Bosons with three-body repulsion on the sawtooth chain at filling 1

Each site of the infinite sawtooth chain (a base chain of A sites, with a tip B joined to both ends of each base bond) holds any number of bosons, n = b†b. An A site (1/2 of all) has 2 tip bonds and 2 base bonds, and a B site has 2 tip bonds.
H = −Σ_tip K_ij − Σ_base K_ij + Σ u_i, with K_ij = b_i†b_j + h.c. and u = −6n(n − 1) + 10n(n − 1)(n − 2).
Bound e, the lowest energy per site at mean density ⟨n⟩ = 1.

Bounds and percentage ranges are rounded outwards (lower ends down, upper ends up). Gaps and other percentages come from the printed numbers.

Anderson's bound writes H as a sum of overlapping cluster Hamiltonians h, each at least its lowest level. A chemical potential handles the density: replacing u by v = u + 6n shifts e by 6. Each h conserves N = Σ n, so small N can be diagonalized (levels at or near the minimum are rounded down, to certified floors). For the tail of large N, h is bounded by a sum of one-site floors, since ±K_ij ≤ n_i + n_j.
A tip bond, from A to B, has h = −K₁₂ + ¼v₁ + ½v₂. On |0, 2⟩, |1, 1⟩, |2, 0⟩ it is [0, −√2, 0; −√2, 9/2, −√2; 0, −√2, 0]. For N = 0…4 the lowest levels are 0, 1, −0.7604, −0.075, −0.685. For whole n the floor is 2.5n³ − 9n² + 7n ≥ 10n − 22.5 on A and 5n³ − 18n² + 15n ≥ 10n − 22 on B, so h ≥ 10N − 44.5, which is at least 5.5 from N = 5 on.
A base bond has h = −K₁₂ + ¼(v₁ + v₂). On |1, 1⟩, |2, 0⟩ (symmetrized) it is [3, −2; −2, 0]. For N = 0…4 the lowest levels are 0, 0.5, −1.0001, −0.766, −0.934. For whole n the floor is 2.5n³ − 9n² + 7n ≥ 9n − 20 on each end, so h ≥ 9N − 40, which is at least 5 from N = 5 on.
So e ≥ −6 − 0.7604 + 1/2 × (−1.0001) ≥ −7.261.

For the star of bonds around an A site, let h be 0.8u + 5.08n at the centre, plus the mean of u + 6.45n − 2K over its 2 tip neighbours, plus the mean of 0.2u + 1.37n − K over its 2 base neighbours. For N = 0…9 the lowest levels are 0, 0.553, −0.381, −0.084, −0.481, −0.261, −0.4937, −0.193, −0.328, 0.314, and none is below 0.515 from there to N = 12. For whole n the floor is 8n³ − 28.8n² + 22.88n ≥ 16n − 37.44 on the centre, 5n³ − 18n² + 15.225n ≥ 16n − 33.55 on each of 2 tips and n³ − 3.6n² + 2.785n ≥ 16n − 46.46 on each of 2 tips, so h ≥ 16N − 197.46, which is at least 10.54 from N = 13 on. The stars add up to H with u replaced by u + 6.45n, so e ≥ −6.45 + 1/2 × (−0.4937) ≥ −6.697.

Trial states bound e from above. The best Gutzwiller product of one-site states that was found has probabilities P(0), P(1), … ≈ 0.292, 0.228, 0.475, 0.005, <0.001, … with |⟨b⟩| = 0.81 on A, and 0.535, 0.124, 0.340, 0.001, <0.001, … with |⟨b⟩| = 0.58 on B. From its unrounded amplitudes, on-site energy −4.8029 and hopping −1.6058 give e ≤ −6.408. Products of clusters of 2 sites, holding 1/2 of the tip bonds, give −6.439. Matrix-product states of bond dimension 2, 4, 8 and 12 give −6.471, −6.542, −6.548 and −6.550.

In the table, a cluster's bonds first have equal weights within a class, each with its share of its ends. Then each u, n and bond gets its own weight. The chemical potential is optimized for every entry. Sectors up to the listed N (lower for a row's smaller clusters) are certified one by one, on symmetric states, which hold the lowest level by Perron–Frobenius. A double star is a bond and every bond that touches it. A star's rim is the bonds among its tips. 'With all neighbours' adds every adjacent site, and all bonds among them. Gaps from the reweighted bounds to −6.550 are relative to T = 1.47, the size of the hopping energy in the matrix-product state.
clusters | sites | N ≤ | states in the largest sector | e ≥ (equal) | e ≥ (reweighted) | gap | seconds
bonds | 2, 2 | 24 | 25 | −7.261 | −7.243 | 47% | 0.3
triangles | 3 | 8 | 25 | −6.849 | −6.849 | 20% | 0.05
stars | 5, 3 | 13 | 756 | −6.783 | −6.696 | 9.9% | 0.5
stars with their rims | 5, 3 | 13 | 1204 | −6.759 | −6.676 | 8.6% | 0.9
double stars | 5, 7 | 17 | 50556 | −6.669 | −6.624 | 5.0% | 57
triangles with all neighbours | 7 | 17 | 50556 | −6.654 | −6.619 | 4.7% | 36
bonds with all neighbours | 5, 7 | 17 | 50556 | −6.675 | −6.620 | 4.8% | 45

Once averaged over the lattice's symmetries, a state has the same ⟨n⟩, ⟨u⟩ and ⟨K⟩ throughout each class, and reweighting exploits that. The optimum of the equally weighted triangles with all neighbours has these uncertified averages:
part | averages | its best share of the class's u or K
α: 2 A sites of degree 4 | ⟨n⟩ = 1.25, ⟨u⟩ = −6.35 | 0.88
β: 1 B site of degree 2 | ⟨n⟩ = 0.60, ⟨u⟩ = −3.03 | 0.51
γ: 2 B sites of degree 2 | ⟨n⟩ = 0.75, ⟨u⟩ = −3.82 | 0.49
δ: 2 A sites of degree 2 | ⟨n⟩ = 1.41, ⟨u⟩ = −7.39 | 0.12
2 tip bonds α–β | ⟨K⟩ = 0.83 | 0.50
1 base bond α–α | ⟨K⟩ = 1.03 | 0.52
2 tip bonds α–γ | ⟨K⟩ = 0.94 | 0.41
2 base bonds α–δ | ⟨K⟩ = 1.22 | 0.48
2 tip bonds γ–δ | ⟨K⟩ = 1.09 | 0.09
After reweighting, ⟨u⟩ = −6.61 on A sites, ⟨u⟩ = −3.58 on B sites, ⟨K⟩ = 0.93 on tip bonds and ⟨K⟩ = 1.19 on base bonds. Leaving the weights of n, of u or of the bonds unoptimized gives −6.643, −6.643 or −6.650. With all weights free, also making equivalent sites agree on every P(n) up to n = 4 gives −6.617. At the reweighted optimum (−6.619) the 7-site cluster has N = 6 and 8 with weights 0.35 and 0.65. Thus −6.617 ≤ e ≤ −6.550, and the Gutzwiller bound is too high by 9.6% to 15% of T.

With the hopping scaled by s, using reweighted stars with their rims:
s | e ≥ | Gutzwiller e ≤ | its largest |⟨b⟩|
1/4 | −6.031 | −5.999 | 0
1/2 | −6.137 | −5.999 | 0
3/4 | −6.344 | −6.083 | 0.63
5/4 | −7.125 | −6.859 | 0.88
3/2 | −7.659 | −7.382 | 0.92
2 | −8.889 | −8.550 | 0.97
As e is concave in s, the true hopping energy at s = 1 is at least (−7.659 + 6.55)/0.5 = −2.218 and at most (−6.55 + 6.137)/0.5 = −0.826.